Making a bootstrap see the offset charge of a Cooper-pair box with Josephson energy −cos φ − 0.25 cos 3φ + 0.5 cos 4φ

An island has H = 4(n − g)² + V in units of e²/2C, with V = −cos φ − 0.25 cos 3φ + 0.5 cos 4φ and offset charge g = 0.4. The phase has period 2π, and n = −i d/dφ counts Cooper pairs, with no cut-off. Bound the ground energy E₀.

Bounds, including those on the charging energy, ε and the shift, are rounded outwards (lower ones down, upper ones up). Gaps and percentages come from the printed numbers.

The charging energy is 4n² − 3.2n + 0.64. With u = exp(iφ), n − g has the same commutators as n, so squares alone can't prove more than the ground energy at g = 0. But charges are integers, which makes P = n(n − 1) nonnegative.

Subtracting
  2.6n(n − 1)
leaves the charging energy 1.4n² − 0.6n + 0.64, which is at least 0.5757 for all real n. Its offset can only raise the energy, so E₀ ≥ 0.5757 + min ε, where ε is the local energy of any exp F under 1.4n² + V. Take
  F = 0.53 cos φ − 0.02 cos 4φ
  ∂F = −0.53 sin φ + 0.08 sin 4φ
  ε = −0.20111 − 0.258 cos φ + 0.19663 cos 2φ − 0.19064 cos 3φ + 0.052 cos 4φ − 0.05936 cos 5φ + 0.00448 cos 8φ
A sum of squares proves ε ≥ −0.46, so E₀ ≥ 0.1157. On the charge states −1, 0, 1, 2,
  H = [7.84, −0.5, 0, −0.125; −0.5, 0.64, −0.5, 0; 0, −0.5, 1.44, −0.5; −0.125, 0, −0.5, 10.24],
and the vector (0.07, 1, 0.48, 0.03) gives E₀ ≤ 0.3677.

Level L imposes ⟨O†O⟩ ≥ 0 on products of up to L of V's exponentials, or up to L − 1 and one charge, and ⟨O†PO⟩ ≥ 0 on products of up to L − 1. The duals are checked exactly. The gap is the distance to the best upper bound, relative to the shift E₀(g) − E₀(0) ≈ 0.490.

L | free moments | lower bound without P | with P | gap | seconds
1 | 13 | −0.19 | 0.17 | 0.40 | 0.02
2 | 38 | −0.12419 | 0.36488 | 0.0010 | 0.06
3 | 62 | −0.12418109 | 0.36539127 | 2.0×10⁻⁸ | 0.3

A trial state with |n| ≤ 30 gives E₀ ≤ 0.36539128. At g = 0, the last bound without P and a similar trial state put E₀(0) in [−0.12418109, −0.12418108], so the shift lies in [0.48957235, 0.48957237]. At level 2 the heaviest term with P is about 2.9 O†PO, with O ≈ 1 − 0.1u − 0.1u⁻¹, rounded to tenths and without any smaller terms.

kept at level 2 (selected cases) | lower bound | part of the full gain
no P | −0.1242 | 0%
only ⟨P⟩ ≥ 0 | 0.2669 | 80.0%
everything | 0.3648 | 100%

The last optimum without P has ⟨n⟩ = g and ⟨n(n − 1)⟩ = −0.21, which no integer charge allows.

As the offset varies:

g | E₀, from level 2 and a trial state
0.1 | [−0.08915, −0.08885]
0.2 | [0.01448, 0.01489]
0.3 | [0.17692, 0.17738]
0.5 | [0.46789, 0.46842]